The Hartree–Fock weight in HSF, from energy moments

HSF lies in the yz plane, with z pointing from S to F and H on the +y side. It has S–H = 1.36 Å, S–F = 1.65 Å and ∠HSF = 96°. Ĥ is the Coulomb Hamiltonian of 14 electrons (12 more are frozen) in 9 orbitals: 6a′² 7a′² 8a′² 2a″² 9a′² 10a′² 3a″² of Hartree–Fock (RHF) in cc-pVDZ, and the 2 virtual combinations closest to the STO-3G space. Its rounded integrals define a finite-basis problem, not the continuum one. Energies are in mEh, with totals counted from E(RHF) = −497.505 Eh. The Fock levels are 6a′ −1594 (90% on F), 7a′ −977 (69% on S), 8a′ −695 (68% on F), 2a″ −675 (91% on F), 9a′ −652 (74% on F), 10a′ −518 (59% on S), 3a″ −394 (91% on S), 11a′ 244 (72% on S) and 12a′ 375. Percentages are uncertified weights of orbitals on atoms and, below, of vectors in excitations i → a of the RHF determinant (only the largest are listed).

ψ is the lowest of 302 ¹A′ states (in Cs), with energy E₀. Bound w = |⟨Φ|ψ⟩|², for the RHF determinant Φ, from its Lanczos coefficients a_k (diagonal) and b_k, which encode its energy moments, and a sharp floor under the second level. Bounds are rounded outwards. Widths are taken from the printed bounds; other table entries, intermediate steps and diagnostics use unrounded values.

As exceptions, (V/D)², the share of the variance and the share of the slack come from the printed numbers.

The second ¹A′ level (62% 10a′ → 11a′), rounded down, is β = 312. A verified Cholesky factorization of Ĥ − β plus a rank-one term proves that only ψ lies below it (this step needs the whole matrix, and is not timed below). So w is Φ's whole weight below 312. These are the heaviest excitations in ψ, each with the norm V and mean energy D of its part of ĤΦ, and the first-order weight (V/D)² (all uncertified):
excitation | coupling V | energy D | (V/D)² | weight in ψ
9a′² → 11a′² | 89 | 1183 | 0.0057 | 0.0053
10a′² → 12a′² | 81 | 1254 | 0.0042 | 0.0049
8a′ 9a′ → 11a′² | 66 | 1189 | 0.0031 | 0.0031
8a′ 10a′ → 12a′² | 64 | 1601 | 0.0016 | 0.0026
9a′ 10a′ → 11a′² | 45 | 911 | 0.0024 | 0.0021

Their V² make up 39% of the variance, b₁² = 253.23². With a₁ = 0, Cantelli's inequality gives w ≥ 312²/(312² + 253.23²) ≈ 0.602. Next, a₂ = 1616.36, so the Ritz values are 808.18 ∓ √(808.18² + 253.23²) = −38.74 and 1655.10. As E₀ is below the first, averaging (Ĥ − 1655.10)² in Φ gives w ≤ (253.23² + 1655.10²)/1693.84² ≈ 0.978 (Gauss). For the other side, the pivots of the Lanczos matrix minus β start from d₁ = −312, with d₂ = 1616.36 − 312 + 253.23²/312 = 1509.9. Closing the chain with a* = β + b₂²/d₂ = 312 + 681.89²/1509.9 = 620.0 makes β an eigenvalue, with the levels −64.1, 312 and 1988.4 (Gauss–Radau) and the lowest eigenvector (1, −0.2531, 0.2523). No spectrum with these moments has less weight below β (Chebyshev–Markov–Stieltjes), so w ≥ 1/(1 + 0.2531² + 0.2523²) ≈ 0.886.

Repeating this for 9 steps (0.7 ms to find a_k and b_k), the lowest levels also enclose E₀ (Lehmann, Ritz). The last column uses the uncertified w = 0.96576:
k | a_k | b_k | d_k | a* | E₀ ≥ | E₀ ≤ | w ≥ | w ≤ | width/(1 − w)
1 | 0 | 253 | −312 | 106 | −205.6 | 0 | 0.602 | 1 | 12
2 | 1616 | 682 | 1510 | 620 | −64.1 | −38.7 | 0.886 | 0.978 | 2.7
3 | 2461 | 908 | 1841 | 760 | −47.5 | −43.4 | 0.950 | 0.970 | 0.58
4 | 2804 | 1588 | 2044 | 1546 | −45.5 | −44.2 | 0.9605 | 0.9675 | 0.20
5 | 3700 | 1751 | 2153 | 1736 | −44.92 | −44.46 | 0.9636 | 0.9666 | 0.088
6 | 4611 | 2146 | 2875 | 1915 | −44.72 | −44.54 | 0.9649 | 0.9662 | 0.038
7 | 3708 | 1356 | 1794 | 1337 | −44.645 | −44.591 | 0.96542 | 0.96588 | 0.013
8 | 3645 | 1624 | 2308 | 1455 | −44.620 | −44.602 | 0.96563 | 0.96580 | 0.0050
9 | 3531 | 1577 | 2076 | 1510 | −44.6122 | −44.6065 | 0.965709 | 0.965770 | 0.0018

At k = 3, 79% of the slack is in the lower bound, whose spectrum puts 0.025 at 312. The true second level has 3.2×10⁻⁸, and the heaviest excited levels have 0.0020 at 554 (42% 9a′ → 11a′), 0.0019 at 893 (59% 7a′ → 12a′) and 0.0062 at 1124 (18% 10a′² → 12a′²), uncertified. Lowering β to 134 or 27 would leave w ≥ 0.911 or 0.716. Knowing E₀ = −44.61 would give Eckart's w ≥ 312/356.61 ≈ 0.874, and Gordon's w ≤ 1/(1 + (44.61/253.23)²) ≈ 0.970, and then [0.954, 0.967] at k = 2, [0.9639, 0.9661] at k = 3 and [0.96512, 0.96587] at k = 4.

Varying ∠HSF, with new orbitals each time:
∠HSF | b₁ | a₂ | b₂ | β | w ≥ (Cantelli) | w at k = 2 | w later | heaviest excitation
90° | 252 | 1611 | 679 | 307 | 0.596 | [0.885, 0.978] | [0.9637, 0.9665] at k = 5 | 0.63% 9a′² → 11a′²
96° | 253 | 1616 | 682 | 312 | 0.602 | [0.886, 0.978] | [0.9636, 0.9666] at k = 5 | 0.53% 9a′² → 11a′²
120° | 258 | 1609 | 710 | 283 | 0.545 | [0.861, 0.977] | [0.9587, 0.9636] at k = 5 | 0.40% 10a′² → 12a′²
140° | 263 | 1577 | 752 | 201 | 0.368 | [0.770, 0.975] | [0.9528, 0.9552] at k = 7 | 0.63% 8a′ 10a′ → 11a′ 12a′
160° | 268 | 1523 | 795 | 96 | 0.113 | [0.506, 0.972] | [0.9354, 0.9386] at k = 9 | 1.1% 10a′² → 11a′²